Carrying a lower bound's operators from one geometry to the next: 5 electrons in 5 orbitals of the radical C[SiH]C with its Si–H7 bond stretched to 3.10 Å

The radical C₂H₇Si (SMILES C[SiH]C, with its heavy atoms numbered from the left), with its Si–H7 bond stretched from 1.47 to 3.10 Å. Bond lengths in Å: Si–C3 1.90. We keep 5 electrons in 5 localized ROHF/6-31G orbitals of the doublet, and freeze the other 28. Filled in the mean field: 1 = σ(Si–C3), 2 = sp(Si). Half filled: 3 = s(H7). Empty: 4 = p(Si), 5 = σ*(Si–C3).

Let a_p and b_p remove an up and a down electron from orbital p, and E_pq = a_p†a_q + b_p†b_q. Then H = Σ h_pq E_pq + ½ Σ (pq|rs) (E_pq E_rs − δ_qr E_ps) is defined by these rounded integrals, with h_pq = h_qp and (pq|rs) = (qp|rs) = (rs|pq). Any others are set to zero. That can drop small repulsion integrals, apart from their mean field, which we add to h. With that and the rounding, this H is only a model of the active space. Energies are in millihartree.
h11 = −1866, h22 = −1585, h33 = −1160, h44 = −1358, h55 = −1187, h12 = −132, h13 = 2, h14 = 4, h15 = −22, h23 = 20, h24 = 37, h25 = −80, h34 = 35, h35 = 15, h45 = 6
(11|11) = 581, (11|22) = 284, (11|33) = 146, (11|44) = 314, (11|55) = 466, (22|22) = 443, (22|33) = 205, (22|44) = 357, (22|55) = 317, (33|33) = 611, (33|44) = 183, (33|55) = 157, (44|44) = 375, (44|55) = 323, (55|55) = 424
(12|12) = 11, (14|14) = 13, (15|15) = 107, (23|23) = 12, (24|24) = 65, (25|25) = 37, (34|34) = 7, (45|45) = 23
(11|12) = 22, (11|13) = 13, (11|15) = −81, (11|23) = −19, (11|24) = −2, (11|25) = 55, (11|34) = −10, (11|35) = −12, (22|12) = 4, (22|15) = 54, (22|23) = −32, (22|24) = −5, (22|25) = −13, (22|34) = −12, (22|35) = 2, (33|12) = −3, (33|13) = −15, (33|14) = −4, (33|15) = 14, (33|23) = 50, (33|24) = −24, (33|25) = −7, (33|34) = 45, (33|35) = 8, (33|45) = −3, (44|12) = 14, (44|13) = 2, (44|15) = 44, (44|23) = −23, (44|24) = −4, (44|25) = 13, (44|34) = −13, (55|12) = 13, (55|13) = 9, (55|15) = −44, (55|23) = −22, (55|24) = −3, (55|25) = 29, (55|34) = −10, (55|35) = −7
(12|15) = 9, (12|25) = 17, (12|35) = −2, (13|15) = −5, (13|23) = −2, (13|34) = −2, (14|23) = −2, (14|24) = 15, (14|34) = −2, (14|45) = 16, (15|23) = −5, (15|25) = −9, (15|34) = −2, (15|35) = 5, (23|24) = −9, (23|34) = 7, (23|45) = −2, (24|34) = −8, (24|45) = 18, (25|35) = −5, (34|45) = −2

E₀ is the lowest energy of this finite-basis H for 5 electrons with total spin 1/2. ⟨H⟩ is linear in the moments γ_pq = ⟨E_pq⟩ and Γ(pq|rs) = ⟨E_pq E_rs⟩ − δ_qr γ_ps, the spin-free one- and two-electron reduced density matrices (RDMs). As H is real, we can take the state to be real, with γ_pq = γ_qp and Γ(pq|rs) = Γ(rs|pq) = Γ(qp|sr). Minimizing ⟨H⟩ over all values of the moments that meet a chosen set of necessary conditions is a semidefinite program, and gives a lower bound (the variational 2-RDM method, or bootstrap).

Our operators are the excitations E_pq, the triplet excitations M_pq = √6 b_p†a_q, the singlet pairs S_pq = b_q a_p + b_p a_q, the triplet pairs T_pq = √6 a_q a_p, the hole pairs S† and T†, and c_p = √2 a_p and c†. The square roots only clear fractions. Averaging a state over all directions of its spin leaves γ and Γ unchanged, so we always do so, for trial states too. Then γ and Γ determine the averages of our operators' products. Normal ordering gives
⟨E_pq†E_rs⟩ = δ_pr γ_qs + Γ(qp|rs)
⟨M_pq†M_rs⟩ = 3δ_pr γ_qs − Γ(qp|rs) − 2Γ(qs|rp)
⟨S_pq†S_rs⟩ = Γ(pr|qs) + Γ(ps|qr)
For holes, add 2δ_pq w_rs + 2δ_rs w_pq − δ_ps w_rq − δ_rq w_ps to each Γ(pq|rs), where w = δ − γ.

The N-representability conditions that we impose are:
- Sum rules, two for the number of electrons and one for the total spin: Σ γ_pp = 5, Σ_r Γ(pq|rr) = 4γ_pq and Σ Γ(pq|qp) = −4.
- Box bounds: 0 ≤ γ_pp ≤ 2, 0 ≤ Γ(pp|qq) ≤ 4, and any other γ is within ±1 and Γ within ±2.
- ⟨A†A⟩ ≥ 0 for each single operator A above.
- The square O†O has ⟨O†O⟩ ≥ 0 for every real combination O of the operators in a chosen basis, so that their moment matrix ⟨A†B⟩ is positive semidefinite. It has a block for each type of operator, and the constant 1 counts as type E. Complete blocks give the P (S, T), Q (S†, T†) and G (E, M) conditions.

This H is small enough to diagonalize, so we do that first. To make a trial state, we take the main kets of the exact lowest state, and optimize and round their amplitudes. This trial state, which we don't normalize, gives an upper bound. In its kets, pq creates the singlet pair a_p†b_q† + a_q†b_p†, pp creates a_p†b_p†, and a lone p creates a_p†.
ψ = 200|11 22 3⟩ − 28|11 44 3⟩ − 17|11 23 4⟩ − 17|22 55 3⟩ − 9|11 24 3⟩ − 6|11 55 3⟩ − 5|11 22 4⟩ − 5|11 33 4⟩ − 5|11 44 2⟩ + 5|13 22 4⟩ − 4|11 33 2⟩ − 4|12 55 3⟩ + 3|44 55 3⟩ + 2|14 22 3⟩ − 2|22 44 3⟩ − |34 55 2⟩
Its energy is U ≈ −5255.017, and its correlation energy, counted from its first ket, is 21. The orbitals hold 1.98, 1.95, 1.00, 0.05 and 0.02 electrons. By the gap we mean U minus the lower bound, and by a gain or loss a rise or fall of the lower bound. We also solve with complete blocks beforehand, and use that bound and E₀ to judge our progress and decide when to stop.

We start from the 68 operators that come nearest to annihilating ψ, and add 2 by a quick search that, after each solve, takes the candidate with the highest estimated gain per operator. That gives this basis:
Block E: all but the constant, E11, E22, E31, E32, E33, E41, E42, E43, E51, E52 and E53
Block M: all but M31, M32, M33, M41, M43, M51, M52 and M53
Block S: all but S11, S12, S13, S22 and S23
Block S†: all but S34†, S35†, S44† and S45†
Block T: all but T12, T13 and T23
Block T†: all but T34†, T35† and T45†
Block c: c4, c5
Block c†: c1†, c2†
The bound is then −5417.5.

At each step we look for single operators or small groups that would rule out the current minimizer, and shortlist them, mainly by cheap estimates that use ψ. We try each candidate by solving again, and keep the one that raises the bound most per operator. Those that we show or work through are picked afterwards: the winner, and a sample that favours large gains and violations. Choices are made before rounding, and ties or very near ties are broken arbitrarily. Gains, losses and computed bounds follow from the rounded gaps, so a very small gain or loss shows as zero. Moments, matrix entries, weights and other diagnostics are each rounded from unrounded values, so they can disagree in the last digits, or show as zero when small. Numbers are computed in floating point unless they are called proved. Proved bounds are rounded outwards, and the windows between them come from the printed numbers, as do percentages. By the minimizer we mean the optimal moments, taken near their analytic centre if they aren't unique.

In tables, O combines the new operators, and perhaps some already in the basis, so that its square has a negative average at the minimizer.

Steps 1 to 9, showing only what we keep:
step | gap | add | O | ⟨O†O⟩ | in ψ | gain
1 | 162.5 | S11 | S44 + 0.6 S11 | −3.4 | 1.5 | 50.5
2 | 112.0 | E32 | E15 − 0.8 E32 | −2.4 | 0.64 | 43.0
3 | 69.0 | S44† | S13† − 0.8 S44† | −5.0 | 2.5 | 26.5
4 | 42.5 | E43 | E13 − 0.8 E43 | −2.5 | 0.58 | 15.4
5 | 27.12 | S22 | S44 + 0.2 S22 | −0.19 | 0.017 | 8.31
6 | 18.81 | E51 | E15 − 0.5 E12 + 0.3 E44 + 0.1 E51 | −0.027 | 0.013 | 3.47
7 | 15.34 | E42 | E24 + 0.2 E42 | −0.044 | 0.0083 | 2.72
8 | 12.62 | S23 | S33 + 0.7 S23 | −1.0 | 0.55 | 1.61
9 | 11.01 | E11, E33 | E15 − E33 + 0.5 E11 | −0.14 | 0.025 | 3.99

With 10 operators added, the gap is 7.02. We stop here, and accept this gap against the 3.53 that complete blocks would leave. We try removing each operator in turn, and drop 23 that add little. We keep these, with a gap of 7.56:
Block E: all but the constant, E22, E31, E41, E52 and E53
Block M: M11, M12, M13, M15, M21, M22, M25, M35, M44, M55
Block S: all but S12, S13, S14 and S25
Block S†: all but S34†, S35† and S45†
Block T: T15, T25
Block T†: T15†, T25†

The dual solution is a certificate: it writes ⟨H⟩ as the bound plus nonnegative terms, such as weighted squares. A term's slack is its value in ψ, so the slacks add up to the gap and show where the bound, or ψ, falls short. In a tight certificate, an operator's square can therefore have a large weight only if the operator nearly annihilates ψ. A certificate's split into squares isn't unique, so squares that we quote in different places can come from different splits.

The sum-of-squares certificate for the conditions that we chose, rounded to rational numbers and verified in exact arithmetic, proves E₀ ≥ −5262.59. These are some of its main squares:
weight | operator | slack
109 | E15 − 0.41 E25 − 0.24 E33 − 0.23 E12 + … | 0.8
86 | S55 − 0.5 S15 − 0.2 S35 + 0.11 S11 + … | 1.1
51 | S22† + 0.66 S12† + 0.35 S11† + 0.17 S44† + … | 0.4
44 | E24 + 0.37 E45 − 0.31 E33 + 0.3 E14 + … | 0.5
Since E15 puts an electron into the nearly full σ(Si–C3), it nearly annihilates ψ, and its square averages to only 0.015 there.
To see why S55 and S11 go together, note that S55|22 55 3⟩ = S11|11 22 3⟩. These kets have amplitudes −17 and 200 in ψ, so they cancel in S55 + 0.085 S11. Its square averages to 0.0067 in ψ, against 0.035 for S55 alone.
Note that S22†|11 44 3⟩ = S44†|11 22 3⟩. These kets have amplitudes −28 and 200 in ψ, so they cancel in S22† + 0.14 S44†. Its square averages to 0.0060 in ψ, against 0.082 for S22† alone.

With the trial state, we have proved −5262.59 ≤ E₀ ≤ −5255.01, a window of 7.58, or 36% of ψ's correlation energy. Our earlier diagonalization gave E₀ ≈ −5255.46, so the lower bound is off by 7.13 and the upper by 0.45.

The next geometry: 5 electrons in 5 orbitals of the radical C[SiH]C with its Si–H7 bond stretched to 2.10 Å. The orbitals are now 1 = σ(Si–C3), 2 = σ(Si–H7), 3 = sp(Si), 4 = σ*(Si–H7), 5 = σ*(Si–C3). We number each geometry's orbitals to match the last as well as we can, by their names, integrals and mean-field density, and carry each operator over by those numbers. H now has these integrals:
h11 = −1946, h22 = −1611, h33 = −1423, h44 = −1326, h55 = −1233, h12 = −72, h13 = −11, h14 = −31, h15 = −50, h23 = −49, h24 = −100, h25 = −58, h34 = −20, h35 = −34, h45 = −55
(11|11) = 569, (11|22) = 237, (11|33) = 302, (11|44) = 282, (11|55) = 468, (22|22) = 453, (22|33) = 277, (22|44) = 409, (22|55) = 254, (33|33) = 385, (33|44) = 300, (33|55) = 308, (44|44) = 410, (44|55) = 289, (55|55) = 430
(13|13) = 24, (14|14) = 17, (15|15) = 103, (23|23) = 32, (24|24) = 111, (25|25) = 16, (34|34) = 33, (35|35) = 28, (45|45) = 19
(11|13) = −34, (11|14) = −18, (11|15) = −59, (11|23) = 16, (11|24) = 54, (11|25) = 35, (11|34) = −23, (11|35) = 47, (11|45) = 17, (22|13) = 8, (22|14) = 32, (22|15) = 35, (22|23) = −27, (22|24) = −52, (22|34) = 52, (22|35) = −17, (22|45) = 10, (33|12) = 12, (33|13) = 29, (33|15) = 39, (33|23) = 43, (33|24) = 43, (33|34) = −12, (33|45) = −12, (44|13) = 9, (44|14) = 21, (44|15) = 40, (44|23) = −19, (44|24) = −29, (44|34) = 29, (44|35) = −9, (55|13) = −24, (55|14) = −10, (55|15) = −42, (55|23) = 21, (55|24) = 55, (55|25) = 21, (55|34) = −15, (55|35) = 25, (55|45) = 10
(12|15) = 13, (12|24) = 15, (13|15) = 28, (13|23) = 9, (13|45) = −9, (14|15) = 10, (14|34) = 11, (14|35) = −9, (14|45) = 13, (15|24) = 13, (15|35) = −21, (23|24) = 39, (23|45) = −8, (24|34) = −29, (25|35) = 10, (25|45) = 13

As before, we first diagonalize H, solve with complete blocks, and make a trial state:
ψ = 100|11 22 3⟩ − 16|11 44 3⟩ − 8|22 55 3⟩ + 7|11 33 4⟩ − 6|11 44 2⟩ + 3|22 33 5⟩ − 2|11 22 4⟩ − 2|11 23 4⟩ + 2|22 44 1⟩ − 2|22 55 1⟩ − |11 45 3⟩ + |11 55 2⟩ − |11 55 3⟩ − |12 44 3⟩ + |14 22 5⟩ − |15 24 3⟩ − |22 44 3⟩ − |22 45 3⟩ + |44 55 3⟩
Its energy is U ≈ −5497.731, and its correlation energy, counted from its first ket, is 33. The orbitals hold 1.98, 1.94, 1.00, 0.06 and 0.02 electrons.

With the same 57 operators, the bound is −5564.0 and the gap is 66.3. This is what removing some of them would lose, for the last H and for this one:
operator | loss before | loss now
E44 | 0.06 | 2.6
M12 | 5.25 | 0.2
M22 | 3.98 | 0.2
S22 | 6.64 | 18.6
S24 | 0.15 | 15.7
S24† | 0.62 | 84.1
S25† | 0.24 | 1.8
T15 | 0.31 | 0.0

Step 1. The gap is 66.3. We try 47 candidates, and show 12.
Slack in each block or other part of the certificate, leaving out any that rounds to zero: box bounds 36, single operators 1, E 12, M 1, S 10, S† 6.
(a) The minimizer has Γ(23|24) = −0.26 (−0.07 in ψ; coefficient 78 in ⟨H⟩, counting every term with this moment) and Γ(22|22) = 1.77 (1.93 in ψ). For A = S22†, B = S34† and C = S44†,
⟨A†A⟩ = 4 − 4γ22 + 2Γ(22|22) = 0.13
⟨A†B⟩ = 2Γ(23|24) = −0.52, ⟨B†B⟩ = 2 − γ33 − γ44 + Γ(33|44) + Γ(34|43) = 0.93
⟨A†C⟩ = 2Γ(24|24) = −0.67, ⟨B†C⟩ = −2γ34 + 2Γ(34|44) = −0.04, ⟨C†C⟩ = 4 − 4γ44 + 2Γ(44|44) = 3.58
So O = A + 0.5B + 0.2C has ⟨O†O⟩ = −0.29, against 0.14 in ψ.
Adding S34† gains 8.6.
(b) The minimizer has Γ(14|35) = 2 (0.02 in ψ; coefficient −18 in ⟨H⟩), γ33 = 1.01, γ55 = 0.05, Γ(11|55) = 0.00, Γ(15|34) = 0.02, Γ(15|51) = 0.00, Γ(33|44) = 0.17 and Γ(34|43) = −0.08. For O = M15 + 0.7 M43,
⟨O†O⟩ = [3γ55 − 2Γ(11|55) − Γ(15|51)] + 0.49[3γ33 − 2Γ(33|44) − Γ(34|43)] − 1.4[2Γ(14|35) + Γ(15|34)] = 0.15 + 1.36 − 5.63 = −4.12, against 1.4 in ψ.
Adding M43 would constrain Γ(14|35), whose box-bound term has slack 36. It gains 30.9.
(c) The minimizer has γ44 = 0.15, Γ(14|41) = −0.11 and Γ(35|53) = 0.02. For O = E14 − 0.8 E53,
⟨O†O⟩ = [γ44 + Γ(14|41)] + 0.64[γ33 + Γ(35|53)] − 1.6Γ(14|35) = 0.04 + 0.66 − 3.20 = −2.50, against 0.61 in ψ.
Adding E53 would constrain Γ(14|35), whose box-bound term has slack 36. It gains 36.3.
Gains from other candidates: E41 → 32.1; M34 → 1.3; M45 → 0.8; M51 → 1.6; S13 → 36.0; S45† → 34.3; T13 and T45 → 24.0; T24 → 0.8; T13† → 1.8.
We keep E53, which moves an electron from sp(Si) to σ*(Si–C3).

Step 2. The gap is 30.0. We try 47 candidates.
Slack by part: single operators 0.8, E 12.7, M 1.5, S 9.4, S† 5.5, T 0.1.
The off-diagonal moments that lower the minimizer's energy most, relative to ψ, are Γ(23|24) = −0.27 (−0.07 in ψ; coefficient 78 in ⟨H⟩), Γ(13|15) = −0.21 (−0.03 in ψ; coefficient 56 in ⟨H⟩), Γ(11|34) = 0.14 (−0.02 in ψ; coefficient −46 in ⟨H⟩) and γ45 = 0.06 (0.00 in ψ; coefficient −110 in ⟨H⟩).
As a check, we then solve for each operator not yet in block E, with these gains: the constant → 12.8; E22 → 12.8; E31 → 2.6; E41 → 0.8; E52 → 0.3.
And for each not yet in block M: M14 → 0.5; M23 → 1.1; M24 → 0.3; M31 → 0.3; M32 → 0.1; M33 → 0.1; M34 → 2.1; M41 → 0.1; M42 → 0.0; M43 → 0.1; M45 → 1.5; M51 → 0.7; M52 → 0.1; M53 → 0.1; M54 → 0.5.
And for each not yet in block S: S12 → 0.3; S13 → 2.0; S14 → 1.3; S25 → 0.5.
And for each not yet in block S†: S34† → 8.6; S35† → 5.4; S45† → 1.5.
And for each not yet in block T: T12 → 0.0; T13 → 0.0; T14 → 0.7; T23 → 0.0; T24 → 1.6; T34 → 0.1; T35 → 0.3; T45 → 0.1.
And for each not yet in block T†: T12† → 0.0; T13† → 1.4; T14† → 0.3; T23† → 0.1; T24† → 0.2; T34† → 0.0; T35† → 0.0; T45† → 0.0.
The best of these is also the best of our candidates. We keep the constant.

If a square averages to −v at the minimizer, forcing it up to zero should raise the bound by about kv²/2, where k is its stiffness. A new operator often gains more than that, since it allows other squares too. One extra solve gives the stiffness of every square: 1/k = gᵀ(∇²Φ)⁻¹g, where g is the gradient of that average with respect to the independent moments, and Φ = −μ Σ log det is the interior-point solver's barrier, summed over the blocks and scalar inequalities, at the central path's point with μ = gap/200. These estimates can be a poor guide, so we leave them out at steps where box bounds account for much of the gap, and out of a step's table, or its set of worked examples, if that has an estimate far above the gap.

Step 3. The gap is 17.21. We try 33 candidates, and show 8.
Terms with most slack, taking at most one from each block: the square of S35 + 0.91 S55 − 0.35 S15 + 0.25 S45 + … with weight 61 has 2.7; the square of E11 + 0.84 E55 − 0.71 E14 − 2.59 + … with weight 98 has 2.6; the square of S22† + 0.8 S11† + 0.38 S14† + 0.27 S33† + … with weight 21 has 0.8.
(a) The minimizer has Γ(23|24) = −0.16 (−0.07 in ψ; coefficient 78 in ⟨H⟩) and Γ(22|22) = 1.89 (1.93 in ψ). For A = S22†, B = S34† and C = S44†,
⟨A†A⟩ = 4 − 4γ22 + 2Γ(22|22) = 0.14
⟨A†B⟩ = 2Γ(23|24) = −0.32, ⟨B†B⟩ = 2 − γ33 − γ44 + Γ(33|44) + Γ(34|43) = 0.94
⟨A†C⟩ = 2Γ(24|24) = −0.68, ⟨B†C⟩ = −2γ34 + 2Γ(34|44) = 0.03, ⟨C†C⟩ = 4 − 4γ44 + 2Γ(44|44) = 3.80
So O = A + 0.3B + 0.2C has ⟨O†O⟩ = −0.084, against 0.034 in ψ.
Adding S34† would give the enlarged matrix the lowest eigenvalue −0.10, whose eigenvector's square has stiffness 300, which suggests a gain of 1.5. It gains 2.47.
(b) The minimizer has Γ(13|15) = −0.16 (−0.03 in ψ; coefficient 56 in ⟨H⟩). For A = E15, B = E31, C = E51 and D = E53,
⟨A†A⟩ = γ55 + Γ(15|51) = 0.025
⟨A†B⟩ = Γ(13|15) = −0.162, ⟨B†B⟩ = γ11 + Γ(13|31) = 1.01
⟨A†C⟩ = Γ(15|15) = −0.166, ⟨B†C⟩ = Γ(13|51) = −0.02, ⟨C†C⟩ = γ11 + Γ(15|51) = 1.97
⟨A†D⟩ = Γ(15|35) = 0.088, ⟨B†D⟩ = Γ(13|53) = 0.00, ⟨C†D⟩ = γ13 + Γ(15|53) = −0.02, ⟨D†D⟩ = γ33 + Γ(35|53) = 1.02
So O = A + 0.2B + 0.1C − 0.1D has ⟨O†O⟩ = −0.021, against 0.038 in ψ.
Adding E31 would give eigenvalue −0.035 and stiffness 280, so we expect 0.17. It gains 3.28.
Gains from other candidates: M31 and M51 → 2.28; M33 → 0.11; M52 → 0.15; S13 → 1.72; S35† → 3.09; T14† → 0.46.
We keep E31, which moves an electron from σ(Si–C3) to sp(Si).

Step 4. The gap is 13.93. We try 32 candidates.
Slack by part: E 9.6, M 1.1, S 1.9, S† 1.3.
Off the diagonal, the energy is lowered most by Γ(23|24) = −0.17 (−0.07 in ψ; coefficient 78 in ⟨H⟩), Γ(24|24) = −0.333 (−0.308 in ψ; coefficient 111 in ⟨H⟩), Γ(13|15) = −0.07 (−0.03 in ψ; coefficient 56 in ⟨H⟩) and Γ(15|15) = −0.178 (−0.156 in ψ; coefficient 103 in ⟨H⟩).
As a check, we then solve for each operator not yet in block E, with these gains: E22 → 0.00; E41 → 1.63; E52 → 0.12.
And for each not yet in block M: M14 → 0.07; M23 → 0.09; M24 → 0.06; M31 → 0.03; M32 → 0.03; M33 → 0.03; M34 → 0.61; M41 → 0.02; M42 → 0.01; M43 → 0.13; M45 → 1.30; M51 → 0.03; M52 → 0.01; M53 → 0.07; M54 → 0.01.
And for each not yet in block S: S12 → 0.09; S13 → 1.66; S14 → 0.17; S25 → 0.03.
And for each not yet in block S†: S34† → 2.72; S35† → 0.78; S45† → 1.16.
And for each not yet in block T: T12 → 0.00; T13 → 0.00; T14 → 0.00; T23 → 0.00; T24 → 0.05; T34 → 0.00; T35 → 0.00; T45 → 0.00.
And for each not yet in block T†: T12† → 0.00; T13† → 0.00; T14† → 0.40; T23† → 0.00; T24† → 0.00; T34† → 0.00; T35† → 0.00; T45† → 0.00.
The best of these is also the best of our candidates. We keep S34†, which puts a singlet pair into sp(Si) and σ*(Si–H7).

With 4 operators added, the gap is 11.21. We stop here, and accept this gap against the 4.89 that complete blocks would leave. We try removing each operator in turn, and drop 10 that add little. We keep these, with a gap of 12.05:
Block E: all but E22, E41 and E52
Block M: M11, M12, M21, M22, M35, M44, M55
Block S: all but S12, S13, S14, S15 and S25
Block S†: all but S13†, S14†, S35† and S45†

The sum-of-squares certificate for the conditions that we chose, rounded to rational numbers and verified in exact arithmetic, proves E₀ ≥ −5509.79. These are some of its main squares:
weight | operator | slack
285 | E15 − 0.25 E11 − 0.23 E55 + 0.49 + … | 1.5
211 | E11 + 0.85 E55 + 0.34 E33 − 2.35 + … | 1.2
102 | E24 + 0.17 E42 + 0.17 E12 − 0.16 + … | 0.5
66 | S22† − 0.41 S24† − 0.2 S23† + 0.18 S44† + … | 0.4
The sum E11 + E55 counts the electrons in σ(Si–C3) and σ*(Si–C3) together, and that number fluctuates much less than its parts: its variance is 0.0033 in ψ, against 0.031 for E11 alone.

With the trial state, we have proved −5509.79 ≤ E₀ ≤ −5497.73, a window of 12.06, or 37% of ψ's correlation energy. Our earlier diagonalization gave E₀ ≈ −5498.37, so the lower bound is off by 11.42 and the upper by 0.64.

The next geometry: 5 electrons in 5 orbitals of the radical C[SiH]C with its Si–H7 bond stretched to 1.75 Å. H now has these integrals:
h11 = −1969, h22 = −1782, h33 = −1452, h44 = −1322, h55 = −1264, h12 = −86, h13 = 2, h14 = −39, h15 = −59, h23 = −26, h24 = −83, h25 = −58, h34 = −29, h35 = −25, h45 = −59
(11|11) = 572, (11|22) = 254, (11|33) = 302, (11|44) = 288, (11|55) = 468, (22|22) = 506, (22|33) = 292, (22|44) = 455, (22|55) = 274, (33|33) = 390, (33|44) = 307, (33|55) = 310, (44|44) = 448, (44|55) = 298, (55|55) = 429
(13|13) = 23, (14|14) = 17, (15|15) = 104, (23|23) = 29, (24|24) = 116, (25|25) = 17, (34|34) = 29, (35|35) = 28, (45|45) = 20
(11|12) = 8, (11|13) = −31, (11|14) = −17, (11|15) = −62, (11|23) = 8, (11|24) = 50, (11|25) = 35, (11|34) = −19, (11|35) = 46, (11|45) = 24, (22|14) = 36, (22|15) = 40, (22|23) = −26, (22|24) = −60, (22|34) = 48, (22|35) = −20, (22|45) = 9, (33|12) = 10, (33|13) = 28, (33|15) = 41, (33|23) = 37, (33|24) = 43, (33|45) = −12, (44|14) = 26, (44|15) = 42, (44|23) = −22, (44|24) = −48, (44|34) = 30, (44|35) = −12, (55|13) = −20, (55|14) = −10, (55|15) = −42, (55|23) = 13, (55|24) = 50, (55|25) = 19, (55|34) = −11, (55|35) = 24, (55|45) = 14
(12|15) = 11, (12|24) = 15, (13|15) = 27, (13|23) = 9, (13|45) = −10, (14|15) = 13, (14|34) = 9, (14|35) = −9, (14|45) = 12, (15|24) = 12, (15|35) = −19, (15|45) = −10, (23|24) = 32, (23|45) = −8, (24|34) = −26, (25|35) = 9, (25|45) = 15

As before, we first diagonalize H, solve with complete blocks, and make a trial state:
ψ = 100|11 22 3⟩ − 12|11 44 3⟩ − 8|22 55 3⟩ + 4|11 33 4⟩ − 4|11 44 2⟩ + 3|22 33 5⟩ − 2|22 55 1⟩ − |11 55 3⟩ − |12 44 3⟩ + |14 22 5⟩ − |15 24 3⟩ + |22 44 1⟩ − |22 44 3⟩ − |22 45 3⟩ + |44 55 3⟩
Its energy is U ≈ −5750.387, and its correlation energy, counted from its first ket, is 26. The orbitals hold 1.98, 1.97, 1.00, 0.03 and 0.02 electrons.

With the same 51 operators, the bound is −5760.59 and the gap is 10.20. This is what removing some of them would lose, for the last H and for this one:
operator | loss before | loss now
E15 | 141.2 | 147.7
E21 | 0.90 | 0.76
E25 | 102.8 | 103.7
M12 | 0.67 | 0.56
S34 | 0.23 | 0.11
S12† | 2.15 | 1.82

We add nothing here, and accept this gap against the 3.78 that complete blocks would leave. We try removing each operator in turn, and drop S34 and S25†, which add little. The gap is then 10.38.

The sum-of-squares certificate for the conditions that we chose, rounded to rational numbers and verified in exact arithmetic, proves E₀ ≥ −5760.78. These are some of its main squares:
weight | operator | slack
284 | E11 + 0.85 E55 + 0.39 E33 − 2.39 + … | 1.2
257 | E15 + 0.13 E33 + 0.13 E13 − 0.15 + … | 1.2
202 | E24 + 0.13 E33 + 0.13 E42 − 0.14 + … | 0.4
61 | S22† − 0.3 S24† + 0.13 S34† + 0.13 S44† + … | 0.2
The sum E11 + E55 counts the electrons in σ(Si–C3) and σ*(Si–C3) together, and that number fluctuates much less than its parts: its variance is 0.0025 in ψ, against 0.031 for E11 alone.

With the trial state, we have proved −5760.78 ≤ E₀ ≤ −5750.38, a window of 10.40, or 40% of ψ's correlation energy. Our earlier diagonalization gave E₀ ≈ −5750.94, so the lower bound is off by 9.84 and the upper by 0.56.

Here is a summary, with the gap that each H has if we give it the final basis, or complete blocks:
Si–H7 in Å | gap at first | added | dropped | kept | gap then | with the final basis | with complete blocks
3.1 | 162.5 | 10 | 23 | 57 | 7.56 | 7.34 | 3.53
2.1 | 66.3 | 4 | 10 | 51 | 12.05 | 12.43 | 4.89
1.75 | 10.20 | 0 | 2 | 49 | 10.38 | 10.38 | 3.78